Diffusion coefficient of an exclusion process with neighbour-dependent hopping

Each site of an infinite chain is empty (0) or holds a particle (1). Strings of adjacent sites change at these rates:
0100 ⇌ 0010: 10 both ways
0101 ⇌ 0011: 1 both ways
1100 ⇌ 1010: 10 both ways
1101 ⇌ 1011: 10 both ways
In equilibrium the sites are independent, and 0, 1 have probabilities 1/3, 2/3. Particles are conserved, so there is no gap: if nothing else is conserved, hydrodynamics predicts that a wave of small wave number k relaxes at the rate Dk². Bound the Green–Kubo coefficient D.

Bounds are rounded outwards (lower ones down, upper ones up). Percentages come from the printed bounds, and the one after “at least” is rounded down.

The density is 2/3, and the particle number's variance per site is χ = 2/9. By the Varadhan–Spohn formula, Dχ is the infimum of ΣPc(d + δG)². The sum is over the forward moves, of probability P, rate c and particle displacement d, and δG is the change in any weighted count G of local patterns. G = 0 gives Dχ ≤ (2/81)(10) + (4/81) + (4/81)(10) + (8/81)(10) = 16/9, so D ≤ 8.

Upper bounds. Let N count a pattern, with * for any site. Scaling one count optimally removes b²/A, where b = ΣPc·d·δG and A = ΣPc·δG². For G = N(11), the flux Pc splits by (d, δG) as (1, −1): 40/81, (1, 0): 100/81, (1, 1): 4/81. The best distinct gains from a pattern of up to 4 sites that contains no 0, alone or less its mirror image:
G | b | A | D ≤
N(11) | −4/9 | 44/81 | 6.364
N(1*1) | 4/9 | 4/3 | 7.334
N(111) | −8/27 | 584/729 | 7.507
N(11*1) | −8/81 | 472/729 | 7.933
N(1111) | −16/81 | 4784/6561 | 7.760
N(1*11) − N(11*1) | 16/81 | 208/243 | 7.795
Together, N(11) and N(1*11) − N(11*1) have A = [[132,48], [48,208]]/243 and b = (−4/9, 16/81). The weights −A⁻¹b = (129/131, −60/131) remove b·A⁻¹b, and give D ≤ 5.624.

Lower bounds. Take other reversible rates a, of either sign, on the same moves, such that forward minus backward rates in a window equal h(window less its last site) − h(window less its first). Then ΣPa·δG = 0 for every G, and Cauchy–Schwarz gives Dχ ≥ (ΣPad)²/Σ(Pa²/c).
With each rule padded to 4 sites, take a = −1 for 0100→0010, 2 for 0101→0011, 2 for 1100→1010, 5 for 1101→1011. Then h = −[*1*] + 3[*11] − 3[1*1] + 3[11*], where brackets test a pattern. So Dχ ≥ (2/3)²/(7/15), and D ≥ 30/7.
With each rule padded to 6 sites, take a = 5 for 001000→000100, 2 for 001001→000101, 2 for 101000→100100, −1 for 101001→100101, 5 for 001010→000110, 7 for 001011→000111, 2 for 101010→100110, 4 for 101011→100111, 5 for 011000→010100, 2 for 011001→010101, 7 for 111000→110100, 4 for 111001→110101, 10 for 011010→010110, 12 for 011011→010111, 12 for 111010→110110, 14 for 111011→110111. Then h = 5[**1**] − 3[**1*1] + 5[**111] + 3[*1**1] − 3[*1*1*] − 5[*1*11] + 5[*111*] + 3[1**1*] − 3[1*1**] − 5[11*1*] + 5[111**]. So Dχ ≥ (46/27)²/(2035/729), and D ≥ 4.679.

Optimizing over all patterns, or all such rates, within a window:
sites | independent choices of a | D ≥ | D ≤ | seconds
2 | – | – | 6.364 | <0.01
3 | – | – | 6.364 | <0.01
4 | 2 | 4.285 | 5.574 | <0.01
5 | – | – | 5.455 | 0.01
6 | 4 | 4.682 | 5.336 | 0.05
7 | – | – | 5.301 | 0.2
8 | 10 | 5.005 | 5.275 | 0.7
10 | 32 | 5.113 | – | 1

So 5.113 ≤ D ≤ 5.275, a width of 3.1% of the upper bound. The uncorrelated estimate G = 0 is too high by at least 51%. With the same rates at other densities (a on 8 sites, G on 7):
density | bound from G = 0 | D ≥ | D ≤
2/11 | 8.662 | 7.047 | 7.129
2/5 | 7.840 | 4.417 | 4.807
6/7 | 8.898 | 7.663 | 7.709
18/19 | 9.552 | 9.135 | 9.141